Ground-state bootstrap of two planar rotors with chiral coupling

The angles φⱼ have period 2π, and nⱼ = −i ∂/∂φⱼ has no cut-off. H = n₁² + n₂² + V, with
  V = 2 cos φ₁ − 2 cos φ₂ + 2 sin(φ₁ − φ₂).
Bound the ground energy E₀ on both sides.

Bounds, including derived ones, are rounded outwards (lower ones down, upper ones up). Gaps and growth factors come from the printed numbers.

The ground state is invariant under (φ₁, φ₂) → (−φ₂ + π, −φ₁ + π). For an angle θ, write i[H, θ] = 2κm with [θ, m] = i, and V′ = i[m, V]. The stationarity of m sin tθ is the recursion 2κt⟨m cos tθ m⟩ = ⟨V′ sin tθ⟩ − ½κt³⟨cos tθ⟩. For instance, at t = 1:
  θ = φ₁: κ = 1, m = n₁, V′ = −2 sin φ₁ + 2 cos(φ₁ − φ₂)
    ⟨m cos θ m⟩ = −0.5 − 0.25⟨cos φ₁⟩ + 0.5⟨sin φ₂⟩ + 0.5⟨cos 2φ₁⟩ + 0.5⟨sin(2φ₁ − φ₂)⟩
  θ = φ₁ − φ₂: κ = 2, m = 0.5n₁ − 0.5n₂, V′ = −sin φ₁ − sin φ₂ + 2 cos(φ₁ − φ₂)
    ⟨m cos θ m⟩ = 0.125⟨cos φ₁⟩ − 0.125⟨cos φ₂⟩ − 0.25⟨cos(φ₁ − φ₂)⟩ + 0.125⟨cos(2φ₁ − φ₂)⟩ − 0.125⟨cos(φ₁ − 2φ₂)⟩ + 0.25⟨sin(2φ₁ − 2φ₂)⟩

For a real periodic F, H is the local energy ε = (H exp F)/exp F plus a positive form in the operators ∂ⱼ − ∂ⱼF. Take
  F = −0.6 cos φ₁ + 0.6 cos φ₂ − 0.5 sin(φ₁ − φ₂)
  ∂₁F = 0.6 sin φ₁ − 0.5 cos(φ₁ − φ₂)
  ∂₂F = −0.6 sin φ₂ + 0.5 cos(φ₁ − φ₂)
  ε = −0.61 + 1.4 cos φ₁ + 0.3 sin φ₁ − 1.4 cos φ₂ + 0.3 sin φ₂ + 0.18 cos 2φ₁ + sin(φ₁ − φ₂) + 0.18 cos 2φ₂ + 0.3 sin(2φ₁ − φ₂) − 0.3 sin(φ₁ − 2φ₂) − 0.25 cos(2φ₁ − 2φ₂)
A sum of squares proves ε ≥ −3.46, so E₀ ≥ −3.46. With more harmonics,
  F = −0.8 cos φ₁ − 0.22 sin φ₁ + 0.81 cos φ₂ − 0.22 sin φ₂ − 0.37 sin(φ₁ − φ₂)
  ε = −0.83335 + 1.2814 cos φ₁ + 0.0797 sin φ₁ − 1.2714 cos φ₂ + 0.076 sin φ₂ + 0.2958 cos 2φ₁ + 0.176 sin 2φ₁ + 1.26 sin(φ₁ − φ₂) + 0.30385 cos 2φ₂ − 0.1782 sin 2φ₂ − 0.0814 cos(2φ₁ − φ₂) + 0.296 sin(2φ₁ − φ₂) + 0.0814 cos(φ₁ − 2φ₂) − 0.2997 sin(φ₁ − 2φ₂) − 0.1369 cos(2φ₁ − 2φ₂)
Now ε ≥ −3.11, so E₀ ≥ −3.11.

At level L, an operator O combines products of up to L of V's exponentials, and of up to L − 1 with one nⱼ. Every state has ⟨O†O⟩ ≥ 0, and the ground state is stationary and has ⟨O†[H, O]⟩ ≥ 0 too. The least and greatest ⟨H⟩ that they allow bound E₀, by exactly checked semidefinite duals. The gap is from the lower bound to the best trial energy, relative to the zero-point energy, E₀ − min V ≈ 2.36.

L | operators | lower, from ⟨O†O⟩ alone | lower | upper | gap | seconds
1 | 9 | −3.08 | −3.03 | none | 0.082 | 0.04
2 | 33 | −2.853 | −2.8405 | −2.26 | 0.0013 | 0.2
3 | 75 | −2.8398 | −2.837450 | −2.780 | 8.9×10⁻⁶ | 3

Trial states give E₀ ≤ −2.770 (a product state) and E₀ ≤ −2.837429 (all |nⱼ| ≤ 15). With constraints left out at level 2:

restriction | lower | distance from the best trial energy grows by
no exponential multiplies an nⱼ | −2.878 | ×13
only multiples of one term's angle | −2.8428 | ×1.7
⟨O†[H, O]⟩ ≥ 0 only at level 1, stationarity kept | −2.852 | ×4.7
no product of two exponentials | −2.857 | ×6.4
no new operator uses φ₁ − φ₂ | −2.8444 | ×2.3

The constraints bound other means too. The last two columns are uncertified.

mean of | certified at level 2, with ⟨H⟩ ≤ the trial energy | an optimum of ⟨O†O⟩ ≥ 0 at level 1 | product state
sin(φ₁ − φ₂) | [−0.5835, −0.5772] | −0.59 | −0.52
cos φ₁ | [−0.6901, −0.6857] | −0.69 | −0.71
n₁² | [0.530, 0.545] | 0.43 | 0.55
n₁n₂ | [−0.1329, −0.1265] | −0.10 | 0 within 10⁻⁴
cos(φ₁ − φ₂) | [−0.3710, −0.3662] | −0.37 | −0.37

O = 0.7 cos φ₁ − sin φ₁ + 0.7 cos φ₂ + sin φ₂ has zero mean, ⟨O[H, O]⟩ ≤ 2.039 and ⟨O²⟩ ≥ 1.13, so E₁ − E₀ ≤ 1.805 (diagonalization gives 1.634). Second-order perturbation theory gives −5.00, which is provably too low. The harmonic approximation min V + ½Σω, with min V ≈ −5.196 and ω ≈ 1.86, 3.22, gives −2.656, which is provably too high.